Sums of squares for a spin-½ chain with XXZ, XZ and X terms

Each site n ∈ ℤ has a spin ½, with Pauli matrices Xₙ, Yₙ, Zₙ, and

H = Σₙ [−XₙXₙ₊₁Zₙ₊₂ − 0.5 (XₙZₙ₊₁ + Xₙ)].

Bound the ground-state energy per site, e, by writing H as a constant plus squares.

Bounds are rounded outwards (lower ones down, upper ones up). Gaps come from the printed numbers.

Term by term, e ≥ −2. Anticommuting terms do better, with a term shared among its translates where that helps: (−0.5X₁Z₂ − 0.5X₂)² = 0.5 and (−(1/3)X₁X₂Z₃ − (1/3)X₂X₃Z₄ − (1/3)X₃X₄Z₅)² = 1/3, so e ≥ −√0.5 − √(1/3) ≥ −1.285.

A square A†A has a nonnegative mean, and a Pauli string's lies in [−1, 1]. Write ≃ for equality once summed over translates.
A = 10 − 4X₃ − 2X₂Z₃ − 3X₃Z₄ − 4X₁X₂Z₃ − 4X₃X₄Z₅ has A†A = 161 + 16X₁ − 80X₃ + 24Z₄ − 40X₂Z₃ − 60X₃Z₄ + 32X₄Z₅ − 80X₁X₂Z₃ − 80X₃X₄Z₅ ≃ 161 − 64X₁ + 24Z₁ − 68X₁Z₂ − 160X₁X₂Z₃.
B = 7 − 3X₂ − 3Z₂ − X₁Z₂ − 2X₂Z₃ − 2X₂X₃Z₄ has B†B = 76 + 6X₁ − 42X₂ − 42Z₂ + 12Z₃ − 14X₁Z₂ − 28X₂Z₃ + 12X₃Z₄ − 28X₂X₃Z₄ ≃ 76 − 36X₁ − 30Z₁ − 30X₁Z₂ − 28X₁X₂Z₃.
The summand of H is then ≃ 0.00554 A†A + 0.004 B†B − 1.19594 − 0.00144 X₁ − 0.01296 Z₁ − 0.00328 X₁Z₂ − 0.0016 X₁X₂Z₃, so e ≥ −1.19594 − 0.00144 − 0.01296 − 0.00328 − 0.0016 = −1.21522.

A better choice:
C = 12 + 3X₂ − 5X₃ − 4Z₃ + 5iY₄ − 3Z₄ − 6X₃Z₄ − 6X₁X₂Z₃ − 3X₃X₄Z₅ has C†C = 309 + 72X₂ − 84X₃ − 96Z₃ − 30X₄ − 12Z₄ + 48X₁X₂ − 30X₂X₃ − 24X₂Z₃ − 60X₃X₄ − 114X₃Z₄ + 24Z₃Z₄ + 30X₄Z₅ − 36X₁Z₃ − 18X₂Z₄ − 144X₁X₂Z₃ − 36X₂X₃Z₄ − 72X₃X₄Z₅ + 30X₃Z₄Z₅ + 36X₁X₂Z₃Z₄ − 18X₂X₃X₄Z₅ ≃ 309 − 42X₁ − 108Z₁ − 42X₁X₂ − 108X₁Z₂ + 24Z₁Z₂ − 54X₁Z₃ − 252X₁X₂Z₃ + 30X₁Z₂Z₃ − 18X₁X₂X₃Z₄ + 36X₁X₂Z₃Z₄.
D = 11 − X₂ − 5X₃ − 2Z₃ + 2Z₄ − 2X₂Z₃ − 3X₃Z₄ − 3X₁X₂Z₃ − 2X₂X₃Z₄ − 3X₃X₄Z₅ has D†D = 190 + 12X₁ − 2X₂ − 122X₃ − 40Z₃ + 74Z₄ + 12X₁X₂ + 2X₂X₃ − 40X₂Z₃ − 82X₃Z₄ − 8Z₃Z₄ + 30X₄Z₅ + 6X₁Z₃ + 16X₂Z₄ − 66X₁X₂Z₃ − 38X₂X₃Z₄ − 8X₂Z₃Z₄ − 66X₃X₄Z₅ − 12X₁X₂Z₃Z₄ + 6X₂X₃X₄Z₅ ≃ 190 − 112X₁ + 34Z₁ + 14X₁X₂ − 92X₁Z₂ − 8Z₁Z₂ + 22X₁Z₃ − 170X₁X₂Z₃ − 8X₁Z₂Z₃ + 6X₁X₂X₃Z₄ − 12X₁X₂Z₃Z₄.
The summand of H is then ≃ 0.00125 C†C + 0.00397 D†D − 1.14055 − 0.00286 X₁ + 0.00002 Z₁ − 0.00308 X₁X₂ + 0.00024 X₁Z₂ + 0.00176 Z₁Z₂ − 0.01984 X₁Z₃ − 0.0101 X₁X₂Z₃ − 0.00574 X₁Z₂Z₃ − 0.00132 X₁X₂X₃Z₄ + 0.00264 X₁X₂Z₃Z₄, so e ≥ −1.18815, after subtracting the sizes of the leftover strings.

Matrix-product states of bond dimension χ give e ≤ −1.103 (χ = 2), −1.1144 (χ = 4) and −1.1146 (χ = 8 to 32). From its unrounded means, the best has ⟨C†C⟩ = 10.66 and ⟨D†D⟩ = 7.7. With their weights these contribute 0.0133 + 0.0306 = 0.0439 to its excess of about 0.0736 over −1.18815, and the leftover strings the rest. The best product state found has −1.0309, which puts the correlation energy at about 0.0837. Gaps to −1.1146 below are fractions of that.

A semidefinite program finds the best squares built from all strings, of limited length, in a window of sites, with leftover terms of H bounded by their size:

most factors | most sites spanned | window | strings | e ≥ | gap | time
1 | 1 | 4 | 13 | −1.686 | 683% | 0.01 s
1 | 1 | 12 | 37 | −1.684 | 680% | 0.02 s
2 | 2 | 4 | 40 | −1.173 | 70% | 0.03 s
2 | 2 | 10 | 112 | −1.141 | 32% | 0.3 s
2 | 3 | 6 | 100 | −1.1209 | 7.5% | 0.2 s
3 | 3 | 4 | 112 | −1.150 | 42% | 0.2 s
3 | 3 | 6 | 208 | −1.1195 | 5.9% | 3 s
2 | 3 | 10 | 184 | −1.1176 | 3.6% | 3 s

So −1.1176 ≤ e ≤ −1.1146. The lower bound comes from the row (2, 3, 10), by a separate certificate that is not printed. The row (2, 3, 6) falls from −1.1209 to −1.128 when the squares may not use XₙZₙ₊₁ anywhere, −1.1245 without Xₙ, −1.1239 without XₙYₙ₊₂, −1.1238 without XₙZₙ₊₂, −1.1230 without XₙYₙ₊₁, −1.1215 without YₙZₙ₊₁, −1.1214 without Zₙ and −1.1213 without XₙXₙ₊₁. Other strings, which it uses no more than these, were not tested.

uncertified mean | best row's optimum | trial state
XₙXₙ₊₁Zₙ₊₂ | 0.476 | 0.466
XₙZₙ₊₁ | 0.506 | 0.509
Xₙ | 0.777 | 0.788
Zₙ | 0.474 | 0.485
XₙXₙ₊₁ | 0.564 | 0.580
ZₙZₙ₊₁ | 0.140 | 0.141
XₙZₙ₊₂ | 0.441 | 0.441
XₙZₙ₊₁Zₙ₊₂ | 0.151 | 0.156
XₙXₙ₊₁Xₙ₊₂Zₙ₊₃ | 0.321 | 0.327